Order of two Bloch levels at k = (1/2, 0, 0) in a base-centred orthorhombic lattice with space group Amm2

A particle in the infinite continuum has H = −∇² + V, with

V = 0.6 C₁ + 0.5 C₂ − 0.5 C₃
C₁ = cos x
C₂ = cos y sin z
C₃ = cos x sin 2z

The coordinates are the phases bᵢ·r of the conventional cell's reciprocal basis, so ∇² = ∂x² + 1.5∂y² + 0.5∂z², with energies in units of ħ²b₁²/2m. Reciprocal vectors G = (h, j, l) have integer entries with j + l even, and |G|² = h² + 1.5j² + 0.5l².

At Bloch vector k = (1/2, 0, 0), sector A is even under (x, y, z) → (−x, y, z) and (x, −y, z). Sector B is odd under (−x, y, z) and (−x, −y, z). Bound their lowest levels, E_A and E_B, and Δ = E_B − E_A.

Bounds and percentage ranges are rounded outwards (lower limits down, upper ones up). Percentages and bounds on Δ come from the printed numbers.

Term by term V ≥ −(0.6×1 + 0.5×1 + 0.5×1) = −1.6, and subdividing the cell proves V ≥ v = −1.49.

Sector A has symmetrized waves of kinetic energy 0.25, 2.25, 2.25, …, of which eight are needed.

function | kinetic energy t | mean square
f₁ = cos(x/2) | 0.25 | 1/2
f₂ = cos(3x/2) | 2.25 | 1/2
f₃ = cos(x/2) cos y sin z | 2.25 | 1/8
f₄ = cos(x/2) sin 2z | 2.25 | 1/4
f₅ = cos(3x/2) cos y sin z | 4.25 | 1/8
f₆ = cos(3x/2) sin 2z | 4.25 | 1/4
f₇ = cos(5x/2) | 6.25 | 1/2
f₈ = cos(5x/2) sin 2z | 8.25 | 1/4

C₁f₁ = (1/2) f₁ + (1/2) f₂
C₂f₁ = f₃
C₃f₁ = (1/2) f₄ + (1/2) f₆
Vf₁ = 0.3 f₁ + 0.3 f₂ + 0.5 f₃ − 0.25 f₄ − 0.25 f₆
C₁f₂ = (1/2) f₁ + (1/2) f₇
C₂f₂ = f₅
C₃f₂ = (1/2) f₄ + (1/2) f₈
Vf₂ = 0.3 f₁ − 0.25 f₄ + 0.5 f₅ + 0.3 f₇ − 0.25 f₈

So f₁ has energy θ = 0.25 + 0.3 = 0.55, and squared couplings (after normalization) w₂ = 0.3² = 0.09, w₃ = 0.5²/4 = 0.0625, w₄ = 0.25²/2 = 0.03125 and w₆ = 0.25²/2 = 0.03125. Orthogonal to f₁ and f₂, H ≥ t + v ≥ 2.25 − 1.49 = 0.76. So E = 0.302 is a lower bound if the Schur complement of H − E on f₁ and f₂ is nonnegative. Each other function lowers that by at most the product of its couplings over t + v − E, which leaves 1/2 × [[a, b], [b, c]], with
a = 0.248 − 0.09375/0.458 − 0.03125/2.458 ≥ 0.0305
c = 1.948 − 0.03125/0.458 − 0.0625/2.458 − 0.09/4.458 − 0.03125/6.458 ≥ 1.8293
|b| = |0.3 − 0.03125/0.458| ≤ 0.2318
As a > 0 and ac ≥ b², E_A ≥ 0.302. From above, f₁ + u f₂ has energy (0.55 + 0.6 u + 2.25 u²)/(1 + u²), and u = −0.17 gives E_A ≤ 0.499.

Sector B starts at t = 0.25, 2.25, 2.25, …, of which eight are needed.

function | t | mean square
g₁ = sin(x/2) | 0.25 | 1/2
g₂ = sin(3x/2) | 2.25 | 1/2
g₃ = sin(x/2) cos y sin z | 2.25 | 1/8
g₄ = sin(x/2) sin 2z | 2.25 | 1/4
g₅ = sin(3x/2) cos y sin z | 4.25 | 1/8
g₆ = sin(3x/2) sin 2z | 4.25 | 1/4
g₇ = sin(5x/2) | 6.25 | 1/2
g₈ = sin(5x/2) sin 2z | 8.25 | 1/4

C₁g₁ = −(1/2) g₁ + (1/2) g₂
C₂g₁ = g₃
C₃g₁ = −(1/2) g₄ + (1/2) g₆
Vg₁ = −0.3 g₁ + 0.3 g₂ + 0.5 g₃ + 0.25 g₄ − 0.25 g₆
C₁g₂ = (1/2) g₁ + (1/2) g₇
C₂g₂ = g₅
C₃g₂ = (1/2) g₄ + (1/2) g₈
Vg₂ = 0.3 g₁ − 0.25 g₄ + 0.5 g₅ + 0.3 g₇ − 0.25 g₈

Here θ = 0.25 − 0.3 = −0.05, and w₂ = 0.3² = 0.09, w₃ = 0.5²/4 = 0.0625, w₄ = 0.25²/2 = 0.03125 and w₆ = 0.25²/2 = 0.03125. Keeping g₁ and g₂, with E = −0.205 below 2.25 − 1.49:
a = 0.155 − 0.09375/0.965 − 0.03125/2.965 ≥ 0.0473
c = 2.455 − 0.03125/0.965 − 0.0625/2.965 − 0.09/4.965 − 0.03125/6.965 ≥ 2.3789
|b| = |0.3 + 0.03125/0.965| ≤ 0.3324
As a > 0 and ac ≥ b², E_B ≥ −0.205. From above, g₁ + u g₂ has energy (−0.05 + 0.6 u + 2.25 u²)/(1 + u²), and u = −0.13 gives E_B ≤ −0.088.

So far −0.704 ≤ Δ ≤ −0.39, which already puts B lower. Now let P project on a sector's n functions of least kinetic energy, listed above or not. Ritz's upper bound ignores the rest. Schur's lower bound keeps the couplings to them, but lowers V to −1.49 among them. Aronszajn's lowers W = V + 1.49 ≥ 0 to WP(PWP)⁻¹PW, and also bounds the second level, which Temple's inequality needs.

sector | n | Ritz (upper) | Schur | Aronszajn | Temple | (upper − best lower)/splitting | time
A | 1 | 0.55 | 0.20 | 0.24 | −0.48 | 52% | 3 ms
A | 6 | 0.459 | 0.445 | 0.445 | 0.437 | 2.3% | 3 ms
A | 14 | 0.45047 | 0.45003 | 0.45003 | 0.44879 | 0.073% | 4 ms
A | 33 | 0.4501151 | 0.4501117 | 0.4501118 | 0.4500905 | 0.00055% | 4 ms
B | 1 | −0.05 | −0.25 | −0.22 | −0.32 | 28% | 5 ms
B | 6 | −0.137 | −0.155 | −0.154 | −0.167 | 2.8% | 5 ms
B | 14 | −0.14873 | −0.14916 | −0.14915 | −0.15039 | 0.070% | 6 ms
B | 33 | −0.1490911 | −0.1490953 | −0.1490953 | −0.1491215 | 0.00070% | 9 ms

Hence −0.5992104 ≤ Δ ≤ −0.5992029, and B is lower. Among all the levels at this k (uncertified), E_A is band 2 and E_B is band 1.

First-order perturbation theory gives Δ = −0.6. Second order gives 0.55 − 0.18375/2 − 0.03125/4 ≈ 0.4503125 for A, which is provably too high, by about 0.033% of |Δ|. For B it gives −0.05 − 0.18375/2 − 0.03125/4 ≈ −0.1496875, which is provably too low, by 0.098% to 0.100% of |Δ|.

Against E_B ≈ −0.1490949 (from a more precise calculation), at n = 14 the Ritz value, −0.1487372, is 0.0003577 too high and the Schur bound, −0.1491585, is 0.0000636 too low. The omitted part of the state has mean kinetic energy 8.4 and mean potential −0.3 (uncertified), where the bound assumes −1.49. Giving every omitted function the least of their kinetic energies, 8.25, makes the Schur bound −0.1491673, which multiplies its error by 1.1. Using the floor −1.6 instead makes the Schur bound −0.1491653, which multiplies its error by 1.1.